Free energy of a mixed-spin Heisenberg cluster of seven sites

Quantum spins a, c, f of size 3/2 and b, d, e, g of size 1/2 have H = ΣJ S·S′ = 3 (a·c + a·f + b·e + c·f) + a·e + a·g + b·f + c·d + c·e + d·f. With ħ and Boltzmann's constant 1, bound F = −T ln Z at T = 8.

Bounds are rounded outwards (lower ones down, upper ones up), and the gaps between them come from the printed numbers.

There are 4³ × 2⁴ = 1024 states. With X = S(S + 1) = 15/4 and 3/4, the means mₙ of Hⁿ over them are m₁ = 0, m₂ = ΣJ²XX′/3 = (3×9×(15/4)² + 6×(3/4)×(15/4) + 9×(3/4)²)/3 = 1071/8 and, with three triangles, ace, acf and cdf, m₃ = (2/3)ΣΠ(JX) − ΣJ³XX′/6 = (2/3)(2×2025/64 + 91125/64) − (9369/8)/6 = 25479/32. Exact integer traces give the next ones as 653091/16, 33181725/64, 2164398621/128.

Adding angular momenta, 3 (a·c + a·f + c·f) ≥ −63/4, e·(a + c) ≥ −2, a·g ≥ −5/4, 3 b·e ≥ −9/4, b·f ≥ −5/4 and d·(c + f) ≥ −2, so H ≥ −49/2. Parallel spins give the ceiling 51/2.

Z/1024 is the mean over the spectrum of φ(x) = exp(−(1/8)x), whose derivatives alternate in sign. A Gauss, Radau or Lobatto rule replaces the spectrum by a few weighted nodes with the same first K moments. It fixes none, one or both of those two ends as nodes, and the others are the roots of an orthogonal polynomial. By Hermite's remainder it overestimates Z if it has a node at −49/2, and otherwise underestimates it.
K = 2: Radau gives (153/839) φ(−49/2) + (686/839) φ(153/28) ≈ 3.899 + 0.413, so F ≥ −67.143.
   Radau gives (34/41) φ(−21/4) + (7/41) φ(51/2) ≈ 1.5985 + 0.0070, so F ≤ −59.239.
K = 3: Lobatto gives 0.08593 φ(−49/2) + 0.78972 φ(−1.3493) + 0.1243 φ(51/2) ≈ 1.8373 + 0.9348 + 0.0051, so F ≥ −63.624.
   Gauss, from the roots of 952x² − 5662x − 127449, gives 0.62446 φ(−8.9727) + 0.37554 φ(14.920) ≈ 1.917 + 0.058, so F ≤ −60.896.
K = 4: Radau, from the roots of x² − 11.3771x − 104.206, gives 0.038294 φ(−49/2) + 0.67478 φ(−5.9976) + 0.2869 φ(17.37) ≈ 0.8188 + 1.4281 + 0.0327, so F ≥ −62.044.
   Radau, from the roots of 241536x² + 854284x − 20308857, gives 0.478142 φ(−11.1070) + 0.4460 φ(7.570) + 0.07586 φ(51/2) ≈ 1.9166 + 0.1731 + 0.0031, so F ≤ −61.359.
K = 5: Lobatto, from the roots of x² − 1.841x − 91.34, gives 0.01931 φ(−49/2) + 0.56122 φ(−8.6809) + 0.3573 φ(10.52) + 0.06219 φ(51/2) ≈ 0.4129 + 1.6611 + 0.0959 + 0.0026, so F ≥ −61.659.
   Gauss, from the roots of x³ − 9.312x² − 249.5x + 450.4, gives 0.34860 φ(−12.844) + 0.4720 φ(1.716) + 0.1794 φ(20.44) ≈ 1.736 + 0.381 + 0.014, so F ≤ −61.504.
K = 6: Radau, from the roots of x³ − 14.848x² − 186.54x + 1027.3, gives 0.009114 φ(−49/2) + 0.43741 φ(−10.903) + 0.4029 φ(4.416) + 0.1506 φ(21.33) ≈ 0.1949 + 1.7091 + 0.2320 + 0.0105, so F ≥ −61.563.
   Radau, from the roots of x³ + 0.5047x² − 214.8x − 375.0, gives 0.26577 φ(−13.964) + 0.4663 φ(−1.764) + 0.22377 φ(15.22) + 0.044206 φ(51/2) ≈ 1.523 + 0.581 + 0.033 + 0.002, so F ≤ −61.534.

Twenty traces took 0.4 s. Gaps are relative to −T ln 1024 − F, which is 6.09 at the last row's midpoint.
K | F ≥ | F ≤ | gap
6 | −61.563 | −61.534 | 0.48%
7 | −61.5476 | −61.5424 | 0.085%
8 | −61.54447 | −61.54369 | 0.013%
9 | −61.54400 | −61.54389 | 0.0018%
10 | −61.543948 | −61.543932 | 0.00026%
11 | −61.5439380 | −61.5439362 | 3.0×10⁻⁵%
For the lower bound at K = 6, the bond-by-bond floor −87/2 gives −61.611, and the floor −20.48 from a certified diagonalization gives −61.556.

The susceptibility has χT = tr M²e^(−H/T)/Z, with M = ΣSᶻ. The same rules bound that trace, on the spectrum weighted by M², and it is divided by the opposite bound on Z. The mean of M² over all states is ΣX/3 = 19/4, that of M²H is (2/9)ΣJXX′ = 129/4, and higher powers of H give 27691/32, 1840395/128, 22347559/64, 930906653/128. With K = 12:
T | F ≥ | F ≤ | χT ≥ | χT ≤
32 | −223.758 | −223.757 | 3.861 | 3.862
16 | −114.502 | −114.501 | 3.206 | 3.207
8 | −61.544 | −61.543 | 2.405 | 2.406
4 | −36.875 | −36.873 | 1.679 | 1.680
2 | −26.26 | −26.20 | 1.04 | 1.12